Proving Temple's hypothesis for ¹A₁, ³A₁ and ³B₂ in CH₂⁶⁺ (isosceles triangle with apex angle 90°, R = 1.5 bohr)

Two electrons move in the continuum around fixed nuclei: H(1) and H(2) are each a distance R from C, at an angle of 90°, where R = 1.5. In atomic units Ĥ = h₁ + h₂ + 1/r₁₂, with h = −∇²/2 − 1/r_H(1) − 6/r_C − 1/r_H(2). Energies omit the nuclear repulsion, 2·6/1.5 + 1/2.121 ≈ 8.471. The point group is C2v, with H(1) at (0, 1.06, −0.80), C at (0, 0, 0.27) and H(2) at (0, −1.06, −0.80). In each of the sectors ¹A₁ (totally symmetric), ³A₁ and ³B₂ (transforming like y), the levels are E₀ ≤ E₁ ≤ …, with each multiplet counted once. How much repulsion must a bound on E₁ keep for Temple's inequality to bound E₀?

Bounds are rounded outwards (lower ones and ρ down, upper ones up). Gaps and widths come from the printed numbers, and the gaps are rounded up.

For a normalized ψ of K symmetrized correlated Gaussians, λ = ⟨Ĥ⟩ is an upper bound and r = (Ĥ − λ)ψ is the residual. If λ < ρ ≤ E₁, then (Ĥ − E₀)(Ĥ − ρ) ≥ 0, which gives Temple's E₀ ≥ λ − ‖r‖²/(ρ − λ). Even with half its kinetic energy, h is certified to stay above −40. So with T the electrons' kinetic energy and any s > 0, Ĥ + c ≥ (T + s)/2 for c = 80 + s/2. Dividing the product by Ĥ + c discounts the residual's short wavelengths, and gives the weighted bound E₀ ≥ λ − μ(ρ + c)/(ρ − λ) for a certified μ ≥ 2⟨r|(T + s)⁻¹|r⟩. Both norms are rounded up far enough to cover the rounding of λ.

The states of h below −1.53 are counted by the eigenvalues above 1 of its Birman–Schwinger kernel. Expanding that in 1950 Sturmians, with a bound on the rest, shows that eigenvalue number 31 is at most 0.938, so there are only 30: 13×a₁ + 7×b₂ + 7×b₁ + 3×a₂. Gaussian orbitals |i⟩ approximate those, and 7×a₁ + 4×b₂ + 3×b₁ + a₂ more, marked °, allow for correlation. Bounds on their residuals prove h ≥ Σ eᵢ|i⟩⟨i| − 1.53(1 − P), where P projects on all 45. These are the main ones used below, with their radius about the centre of charge, their mean inverse distance from each kind of centre (which shows where they sit) and their e:

orbital | √⟨r²⟩ | ⟨1/r_H(1)⟩ | ⟨1/r_C⟩ | e
1a₁ | 0.391 | 0.67 | 6.00 | −19.339
2a₁ | 0.901 | 0.88 | 1.45 | −6.195
1b₂ | 0.941 | 0.75 | 1.46 | −5.923
3a₁ | 1.1 | 0.53 | 1.54 | −5.556
2b₂ | 1.5 | 1.02 | 0.82 | −3.769
4a₁ | 1.6 | 0.90 | 0.88 | −3.571
3b₂ | 2.0 | 0.49 | 0.72 | −2.926
7a₁ | 2.3 | 0.38 | 0.72 | −2.727
4b₂ | 2.3 | 0.55 | 0.53 | −2.082
5b₂ | 2.9 | 0.48 | 0.46 | −2.002
13a₁ | 3.8 | 0.26 | 0.42 | −1.629
14a₁° | 1.9 | 1.03 | 1.04 | −0.840
8b₂° | 2.0 | 0.80 | 1.04 | −0.786
16a₁° | 2.0 | 0.49 | 1.41 | −0.324
10b₂° | 1.1 | 1.00 | 1.70 | 0.137
19a₁° | 0.59 | 0.68 | 4.50 | 9.704
20a₁° | 0.55 | 0.66 | 10.09 | 14.922

Without repulsion a configuration has its bare energy, the sum of its e. A state with an electron outside P is only known to lie above −19.339 − 1.53 = −20.869, a ceiling on every bound from these orbitals. Bazley's projection restores part of the repulsion: by Cauchy–Schwarz, 1/r₁₂ is at least the operator that is (Q r₁₂ Q)⁻¹ on a set Q of configurations and 0 elsewhere, so that replacement lowers every level. A bound is set either by an eigenvalue of the matrix inside Q or by something left outside. Q starts from the lowest two configurations. Each later step adds the lowest one outside if that holds the bound down, and otherwise the one that gains most at that step. The first few give a certificate: with their bare energies D on a diagonal and a rounded matrix M ≥ Q r₁₂ Q, completing squares in D + M⁻¹ − x leaves as many negative ones as there are eigenvalues below x. That is done with the exact M⁻¹ and shown rounded, without terms under 0.0005, and rounding M and x can leave it a little below the table's row for the same configurations. The conclusions use each table's last row, and not these short certificates. Each table also shows how far below λ the two bounds on E₀ fall with that ρ, rounded up.

¹A₁ has 20·21/2 (a₁⊗a₁) + 11·12/2 (b₂⊗b₂) + 10·11/2 (b₁⊗b₁) + 4·5/2 (a₂⊗a₂) = 341 configurations. With K = 64 (8.2 s), λ = −35.0747528, ‖r‖² = 7.68, s = 20, c = 90 and μ = 7.21×10⁻⁶.

added to Q | its bare energy | ρ set by | ρ | ρ − λ | Temple gap | weighted gap
nothing |  | 1a₁ 2a₁ | −25.534 | 9.5407528 | 0.805 | 0.0000488
(1a₁)² | −19.339 − 19.339 = −38.678 | 1a₁ 2a₁ | −25.534 | 9.5407528 | 0.805 | 0.0000488
1a₁ 2a₁ | −19.339 − 6.195 = −25.534 | 1a₁ 3a₁ | −24.895 | 10.1797528 | 0.755 | 0.0000462
1a₁ 3a₁ | −19.339 − 5.556 = −24.895 | Q's matrix | −24.479 | 10.5957528 | 0.725 | 0.0000446
1a₁ 4a₁ | −19.339 − 3.571 = −22.910 | Q's matrix | −24.431 | 10.6437528 | 0.722 | 0.0000445
1a₁ 19a₁° | −19.339 + 9.704 = −9.635 | Q's matrix | −24.420 | 10.6547528 | 0.721 | 0.0000444
1a₁ 14a₁° | −19.339 − 0.840 = −20.179 | Q's matrix | −24.407 | 10.6677528 | 0.720 | 0.0000444
all 341 |  | Q's matrix | −24.271 | 10.8037528 | 0.711 | 0.0000439

Dropping the repulsion already gives ρ > λ. For the first three, with x = −24.481:

rows of M | rows of M⁻¹, to four decimals | diagonal of D + M⁻¹ − x
0.366  −0.072  0.078 | 2.8168  0.1909  −0.2205 | −11.3802
−0.072  0.963  −0.086 | 0.1909  1.0601  0.0827 | 0.0071
0.078  −0.086  0.922 | −0.2205  0.0827  1.1110 | 0.6970

The quadratic form is about −11.380(v₁ − 0.017v₂ + 0.019v₃)² + 0.701(v₃ + 0.113v₂)² + 0.0014v₂². Outside Q nothing is below 1a₁ 4a₁ at −22.910, so E₁ ≥ −24.481, against the table's −24.479.

³A₁ has 20·19/2 (a₁⊗a₁) + 11·10/2 (b₂⊗b₂) + 10·9/2 (b₁⊗b₁) + 4·3/2 (a₂⊗a₂) = 296 configurations. With K = 256 (79 s), λ = −24.390566, ‖r‖² = 6.10, s = 20, c = 90 and μ = 8.69×10⁻⁶.

added to Q | its bare energy | ρ set by | ρ | ρ − λ | Temple gap | weighted gap
nothing |  | 1a₁ 3a₁ | −24.895 | −0.504434 | no bound | no bound
1a₁ 2a₁ | −19.339 − 6.195 = −25.534 | Q's matrix | −24.526 | −0.135434 | no bound | no bound
1a₁ 3a₁ | −19.339 − 5.556 = −24.895 | Q's matrix | −23.830 | 0.560566 | 10.9 | 0.001026
1a₁ 7a₁ | −19.339 − 2.727 = −22.066 | Q's matrix | −23.798 | 0.592566 | 10.3 | 0.000971
1a₁ 16a₁° | −19.339 − 0.324 = −19.663 | Q's matrix | −23.780 | 0.610566 | 10.0 | 0.000943
1a₁ 13a₁ | −19.339 − 1.629 = −20.968 | Q's matrix | −23.759 | 0.631566 | 9.66 | 0.000912
1a₁ 20a₁° | −19.339 + 14.922 = −4.417 | Q's matrix | −23.751 | 0.639566 | 9.54 | 0.000901
all 296 |  | Q's matrix | −23.688 | 0.702566 | 8.69 | 0.000821

In this order it takes two configurations to lift ρ above λ. For the first three, with x = −23.799:

rows of M | rows of M⁻¹, to four decimals | diagonal of D + M⁻¹ − x
0.993  −0.071  0.002 | 1.0126  0.0782  0.0095 | −0.7224
−0.071  0.952  −0.269 | 0.0782  1.0978  0.1472 | 0.0018
0.002  −0.269  2.005 | 0.0095  0.1472  0.5185 | 2.2515

The quadratic form is about 2.251(v₃ + 0.004v₁ + 0.065v₂)² − 0.722(v₁ − 0.107v₂)² + 0.0006v₂². Outside Q nothing is below 1a₁ 4a₁ at −22.910, so E₁ ≥ −23.799, against the table's −23.798.

³B₂ has 20·11 (a₁⊗b₂) + 10·4 (b₁⊗a₂) = 260 configurations. With K = 128 (23 s), λ = −24.009287, ‖r‖² = 5.90, s = 20, c = 90 and μ = 2.17×10⁻⁵.

added to Q | its bare energy | ρ set by | ρ | ρ − λ | Temple gap | weighted gap
nothing |  | 1a₁ 2b₂ | −23.108 | 0.901287 | 6.55 | 0.001611
1a₁ 1b₂ | −19.339 − 5.923 = −25.262 | 1a₁ 2b₂ | −23.108 | 0.901287 | 6.55 | 0.001611
1a₁ 2b₂ | −19.339 − 3.769 = −23.108 | Q's matrix | −22.425 | 1.584287 | 3.73 | 0.000926
1a₁ 5b₂ | −19.339 − 2.002 = −21.341 | Q's matrix | −22.410 | 1.599287 | 3.69 | 0.000918
1a₁ 8b₂° | −19.339 − 0.786 = −20.125 | Q's matrix | −22.385 | 1.624287 | 3.64 | 0.000904
1a₁ 4b₂ | −19.339 − 2.082 = −21.421 | Q's matrix | −22.376 | 1.633287 | 3.62 | 0.000899
1a₁ 10b₂° | −19.339 + 0.137 = −19.202 | Q's matrix | −22.369 | 1.640287 | 3.60 | 0.000895
all 260 |  | Q's matrix | −22.342 | 1.667287 | 3.54 | 0.000881

Dropping the repulsion already gives ρ > λ. For the first three, with x = −22.411:

rows of M | rows of M⁻¹, to four decimals | diagonal of D + M⁻¹ − x
0.918  −0.217  −0.051 | 1.1311  0.1672  0.0406 | −1.7199
−0.217  1.548  −0.329 | 0.1672  0.6874  0.0845 | −0.0096
−0.051  −0.329  2.776 | 0.0406  0.0845  0.3710 | 1.4410

The quadratic form is about −1.720(v₁ − 0.097v₂ − 0.024v₃)² + 1.442(v₃ + 0.061v₂)² + 0.0012v₂². Outside Q nothing is below 1a₁ 3b₂ at −22.265, so E₁ ≥ −22.411, against the table's −22.410.

Below, E₀ is enclosed by λ and the smallest gap. Separate Ritz calculations bound E₁ from above. The width of E₀'s enclosure is given relative to the ionization energy (the ion's ground energy, from a separate trial function, less this level's upper bound: −19.334 + 35.074 = 15.740 for ¹A₁, −19.334 + 24.390 = 5.056 for ³A₁, −19.334 + 24.009 = 4.675 for ³B₂).

sector | leading configurations of E₀ → E₁ (uncertified) | E₀ | width | E₁ | E₁ − E₀
¹A₁ | (1a₁)² (99%) → 1a₁ 2a₁ (95%) | [−35.0747967, −35.0747528] | 0.00028% | [−24.271, −24.233] | [10.803, 10.842]
³A₁ | 1a₁ 2a₁ (96%) → 1a₁ 3a₁ (96%) | [−24.391387, −24.390566] | 0.016% | [−23.688, −23.672] | [0.702, 0.720]
³B₂ | 1a₁ 1b₂ (97%) → 1a₁ 2b₂ (96%) | [−24.010168, −24.009287] | 0.019% | [−22.342, −22.319] | [1.667, 1.692]

The second Ritz value of ψ's Gaussians, −23.620 in ¹A₁ and −22.303 in ³B₂, is above E₁ and would be a false ρ. The lowest triplet is ³A₁, as the same methods give ³B₂ ≥ −24.010168, ³B₁ ≥ −23.799 and ³A₂ ≥ −21.776.